Temple and Schur bounds for Cu₂Ni₂ as a square with coupled diagonals

Sites 1, 4 are Cu²⁺ (s = 1/2); sites 2, 3 are Ni²⁺ (s = 1). H = Σ J Sᵢ·Sⱼ over 6 bonds (model values, cm⁻¹):
J = 70 on 1–2
J = 40 on 3–4
J = 20 on 1–3, 2–4
J = −10 on 1–4
J = 8 on 2–3
Bound E(S), the lowest energy of total spin S, and find the ground state's spin.

Bounds are rounded outwards (lower ones down, upper ones up), and the squared elements w and the terms of Schur's sum are rounded up. Errors and differences come from the printed numbers.

With S(…) summing spins, H is H₀ = 70 S₁·S₂ + 40 S₃·S₄ + 8 S(1,2)·S(3,4) plus V = 12 S₁·S₃ − 18 S₁·S₄ + 12 S₂·S₄. If S(1,2) and S(3,4) have spins a and b, H₀ has Kambe's levels ε = 31 a(a+1) + 16 b(b+1) + 4 S(S+1) − 151.25. Piece by piece,
  12 S₁·S₃ ≥ −12×(1/2)×(1 + 1) = −12
  −18 S₁·S₄ ≥ −18×(1/2)×(1/2) = −4.5
  12 S₂·S₄ ≥ −12×(1/2)×(1 + 1) = −12
So V ≥ −12 − 4.5 − 12 = −28.5.

By Weyl, a sector's nth level is at least its nth ε − 28.5; ρ is this bound for n = 2. Its first Kambe state has ⟨H⟩ = η ≥ E, where each bond of V adds J × projection factors × the dot product of the groups it joins. V's squared elements w to other states follow from 6j symbols, and only nonzero ones are listed. Temple gives E ≥ η − Σw/(ρ − η) if η < ρ. The Schur complement gives E ≥ L if L < ρ and Σ w/(ε − 28.5 − L) ≤ η − L.

S = 1, 4 multiplets: (a, b) = (1/2, 1/2) at ε = −108, (1/2, 3/2) at −60, (3/2, 1/2) at −15, (3/2, 3/2) at 33.
  η = −108 + 12×(−1/3)×(4/3)×(1/4) − 18×(−1/3)×(−1/3)×(1/4) + 12×(4/3)×(−1/3)×(1/4) = −667/6, between −111.167 and −111.166, and ρ = −88.5.
  To (1/2, 3/2) at −60: w = (12 + 18 + 4×12)²×2/81 < 150.3
  To (3/2, 1/2) at −15: w = (4×12 + 18 + 12)²×2/81 < 150.3
  To (3/2, 3/2) at 33: w = (12 + 18 + 12)²×10/81 < 217.8
  Temple: E ≥ −111.167 − 518.4/22.666 ≥ −134.04.
  Schur: L = −119.71 works, as 150.3/31.21 + 150.3/76.21 + 217.8/124.21 ≤ 4.816 + 1.973 + 1.754 = 8.543 ≤ 8.543.

S = 0, 2 multiplets: (a, b) = (1/2, 1/2) at ε = −116, (3/2, 3/2) at 25.
  η = −116 + 12×(−1/3)×(4/3)×(−3/4) − 18×(−1/3)×(−1/3)×(−3/4) + 12×(4/3)×(−1/3)×(−3/4) = −106.5, and ρ = −3.5.
  To (3/2, 3/2) at 25: w = (12 + 18 + 12)²×2/9 = 392
  Temple: E ≥ −106.5 − 392/103 ≥ −110.31.
  Schur: L = −110.18 works, as 392/106.68 ≤ 3.675 ≤ 3.68.

Diagonalization certifies −116.851 ≤ E(1) ≤ −116.850. Errors from that upper end, relative to η − E ≈ −111.166 + 116.85 = 5.684, with Schur and Ritz keeping the lowest Kambe states exactly:
  Weyl: ≥ −136.5 (346%)
  Temple: ≥ −134.04 (302%)
  1 state: ≥ −119.71 (50%), ≤ −111.166 (100%)
  2 states: ≥ −117.48 (11%), ≤ −114.26 (46%)
  3 states: ≥ −117.07 (3.9%), ≤ −115.49 (24%)
Second-order perturbation theory, −111.166 − 150.3/48 − 150.3/93 − 217.8/141 ≈ −117.46, is too low by 11% of η − E.

For other spins Weyl gives E(2) ≥ −72.5 from (1/2, 3/2), E(3) ≥ 44.5 from (3/2, 3/2). So S = 1 is lowest, by between −110.18 + 116.85 = 6.67 and −106.5 + 116.851 = 10.351 cm⁻¹.